Entropy of a four-colour vertex model on the square lattice

Each edge of the infinite square lattice has one of the colours a, b, c, d. Counting the distinct colours on its four edges, a vertex has Boltzmann weight 1 with one colour, two colours or three colours; and is otherwise forbidden. Bound κ = lim Z^(1/N), where Z sums these weights on a rectangle of N vertices, with the outgoing edges free. The entropy per vertex is ln κ.

Bounds are rounded outwards (lower ones down, upper ones up). Gaps and percentages come from the printed numbers.

Let λₙ and μₙ be the growth factors of Z per row on an open strip and on a cylinder, with rows of n vertices. Building Z column by column instead uses a matrix S that is symmetric, because the weights are mirror symmetric. Rayleigh's principle for S, with half of a strip as trial vector, gives κ^(n−m) ≥ λₙ/λₘ for even m < n, and tr Sⁿ gives κⁿ ≤ μₙ for even n (Calkin–Wilf).

Each growth factor is the top eigenvalue of a transfer matrix T, in which a row stands for the n edges that lead to the next. Rows equivalent under spatial symmetry or any permutation of the states form one class. Entry (i, j) sums the weights of all rows of class j that can follow one of class i. Rows that are forbidden, or that nothing can follow, are left out.

With no vertices a row is one free edge, so λ₀ = 4.
Strip of 1, on a alone: λ₁ = 58.
Strip of 2, on aa, ab: T = [214 630; 210 630], so λ₂ = 422 + 2√43891 ≈ 841.00.
Cylinder of 2, joined both ways round, on aa, ab: T = [58 156; 52 158], so μ₂ = 108 + 2√2653 ≈ 211.01.
Strip of 3, on aaa, aab, aba, abc: T = [790 4644 2292 4554; 774 4608 2280 4562; 764 4560 2290 4554; 759 4562 2277 4566] maps (2, 2, 2, 2) to (24560, 24448, 24336, 24328), so 24328/2 ≤ λ₃ ≤ 24560/2. Numerically, λ₃ ≈ 12195.
Cylinder of 3, on aaa, aab, abc: T = [202 1746 1134; 194 1722 1138; 189 1707 1140] maps (2, 2, 2) to (6164, 6108, 6072), so 6072/2 ≤ μ₃ ≤ 6164/2. Numerically, μ₃ ≈ 3049.0.
Cylinder of 4, on aaaa, aaab, aabb, aabc, abab, abac, abcd: T = [742 8568 4284 16752 2088 8280 4104; 714 8422 4204 16636 2074 8260 4112; 714 8408 4216 16656 2064 8248 4120; 698 8318 4164 16588 2058 8244 4128; 696 8296 4128 16464 2082 8264 4104; 690 8260 4124 16488 2066 8254 4120; 684 8224 4120 16512 2052 8240 4138] maps (2, 2, 2, 2, 2, 2, 2) to (89636, 88844, 88852, 88396, 88068, 88004, 87940), so 87940/2 ≤ μ₄ ≤ 89636/2. Numerically, μ₄ ≈ 44206.

Each eigenvalue lies between a Rayleigh quotient and the largest ratio (Tv)ᵢ/vᵢ of a positive vector (Collatz–Wielandt), and what follows uses those enclosures unrounded, or the exact values. The table takes the best m, and gives the least gap so far in ln κ over the entropy, Δ ≈ 2.67 per vertex. The time at n = 5 includes finding μ₅.
n | m | κ ≥ | κ ≤ | gap/Δ | time
1 | 0 | 14.5000 | – | – | <0.01 s
2 | 0 | 14.5000 | 14.5264 | 0.068% | <0.01 s
3 | 2 | 14.5000 | – | 0.068% | <0.01 s
4 | 2 | 14.500061 | 14.500078 | 4.4×10⁻⁵% | 0.01 s
5 | 4 | 14.500061 | – | 4.4×10⁻⁵% | 0.05 s
6 | 4 | 14.500061940 | 14.500061954 | 3.6×10⁻⁸% | 0.2 s

Altogether 2.67415292114 ≤ ln κ ≤ 2.67415292211. Averaging each vertex weight independently, like Pauling, gives κ ≈ 16 × 232/256 = 14.500, whose logarithm lies 0.00016% of Δ below the lower bound.